Temple's bound with a proved gap for an 11-site piece of the triangular lattice in the Hubbard model

The sites, with one orbital each, lie on a triangular grid:

     1
   2   3       4
 5   6   7   8   9
      10
        11

The 16 nearest-neighbour bonds are 1–2–3, 5–6–7–8–9, 10–11, 1–3, 2–5, 2–6, 3–6, 3–7, 4–8, 4–9, 6–10 and 7–10. The Hamiltonian is H = −t Σ hᵢⱼ + U Σ nᵢ↑nᵢ↓, where hᵢⱼ = Σσ (c†ᵢσ cⱼσ + h.c.) hops along a bond. Here t = 1 and U = 2, so energies are in units of t.

With six electrons and total spin 1, this finite lattice model has 13,068 multiplets, with energies E₀ ≤ E₁ ≤ …. We bound E₀ from both sides, using only products of the Hamiltonian with vectors.

Bounds are rounded outwards: lower ones (including Temple's ρ) down, and upper ones (the mean energies) up. Differences and percentages come from the printed numbers.

Temple's inequality says that a state with mean energy m and variance σ² gives E₀ ≥ m − σ²/(ρ − m), provided that m < ρ ≤ E₁. It follows from ⟨(H − E₀)(H − ρ)⟩ ≥ 0. A Ritz value for E₁ is an upper bound, so it can't serve as ρ. But the repulsion is positive, so no level Eⱼ falls as U grows, and at U = 0 all are known. The one-electron levels are −3.5166, −2.1411, −1.4684, −0.6307, −0.3507, 0.7403, 1 (twice), 1.4379, 1.8285 and 2.1008. Listing their occupations from the lowest up, the free triplets begin:

level | occupations | energy
E₀ | 2211 | −13.4145
E₁ | 22101 | −13.1345
E₂ | 2121 | −12.7418
E₃ | 21201 | −12.4618
E₄ | 22011 | −12.2968
E₅ | 221001 | −12.0435

The free E₁ gives ρ = −13.135, but at U = 2 the best trial state has m = −12.216291, which is above it. So start from E₅ ≥ −12.044 and raise U in steps, with the start and the steps planned from the numerical low spectrum up to the final U. Eⱼ ≥ x means that at most j levels lie below x, so finding i of them in a window under x leaves at most j − i below the window, there and at all larger U. Residuals verify each value to 10⁻⁴ (0.3 s in all, without the planning).

U | known | eigenvalues found below that | conclusion
0.35 | E₅ ≥ −12.044 | −12.0616 | E₄ ≥ −12.062
0.5 | E₄ ≥ −12.062 | −12.0980 | E₃ ≥ −12.099
0.95 | E₃ ≥ −12.099 | −12.1115 | E₂ ≥ −12.112
1.75 | E₂ ≥ −12.112 | −12.1227 | E₁ ≥ −12.123

So ρ = −12.123 is valid at U = 2, whereas such a chain from E₃ or E₄ is estimated to end near −12.51 or −12.35. The trial states are Lanczos vectors grown from the free ground triplet, which has Σ⟨nᵢ↑nᵢ↓⟩ = 0.0304 + 0.0803 + 0.0837 + 2×0.0824 + 0.0484 + 0.0903 + 0.0739 + 0.1256 + 0.0344 + 0.0013 = 0.7331, and so m ≈ −13.4145 + 2×0.7331. The tridiagonal matrix begins with −11.95, −4.37, −2.27, −1.75, −2.15 on its diagonal and 1.35, 2.47, 4.96, 5.56 beside it. Lehmann's bound is Temple's for the vector of the same Krylov space that makes it highest. Widths are shares of the 0.268 that m gains in all.

Lanczos steps | m ≥ E₀ | σ² | ρ − m | Temple | width | Lehmann | width
0 | −11.948 | 1.81 | −0.175 | no bound | – | no bound | –
1 | −12.180 | 0.176 | 0.057 | −15.3 | 1164% | −15.07 | 1078%
2 | −12.199 | 0.0509 | 0.076 | −12.87 | 250% | −12.72 | 194%
3 | −12.205 | 0.0258 | 0.082 | −12.52 | 118% | −12.40 | 73%
4 | −12.2100 | 0.0139 | 0.0870 | −12.37 | 60% | −12.295 | 32%
6 | −12.213 | 0.00471 | 0.090 | −12.266 | 20% | −12.237 | 9.0%
8 | −12.2144 | 0.00183 | 0.0914 | −12.235 | 7.7% | −12.2225 | 3.0%
10 | −12.2150 | 0.00171 | 0.0920 | −12.234 | 7.1% | −12.2191 | 1.5%
12 | −12.2156 | 0.00162 | 0.0926 | −12.234 | 6.9% | −12.2182 | 0.97%
15 | −12.21615 | 0.000462 | 0.09315 | −12.2212 | 1.9% | −12.2173 | 0.43%
20 | −12.21628 | 0.000026 | 0.09328 | −12.21656 | 0.10% | −12.21639 | 0.041%
25 | −12.216291 | 0.0000016 | 0.093291 | −12.216309 | 0.0067% | −12.216300 | 0.0034%

Taking E₀ ≈ −12.216291, after four steps the upper bound is off by 0.0063 and Temple's by 0.15. The inequality allows the admixed states to sit at ρ, 0.0933 above E₀, while their typical excitation energy σ²/(m − E₀) is 0.0139/0.0063 ≈ 2.2. The numerical E₁ ≈ −12.006 in place of ρ would narrow Temple's last bracket by a factor of 2.25. Temple's last bound is −12.216309, and Lehmann's best gives −12.216300 ≤ E₀ ≤ −12.216291. This triplet is nondegenerate, with the next at least 0.093291 higher.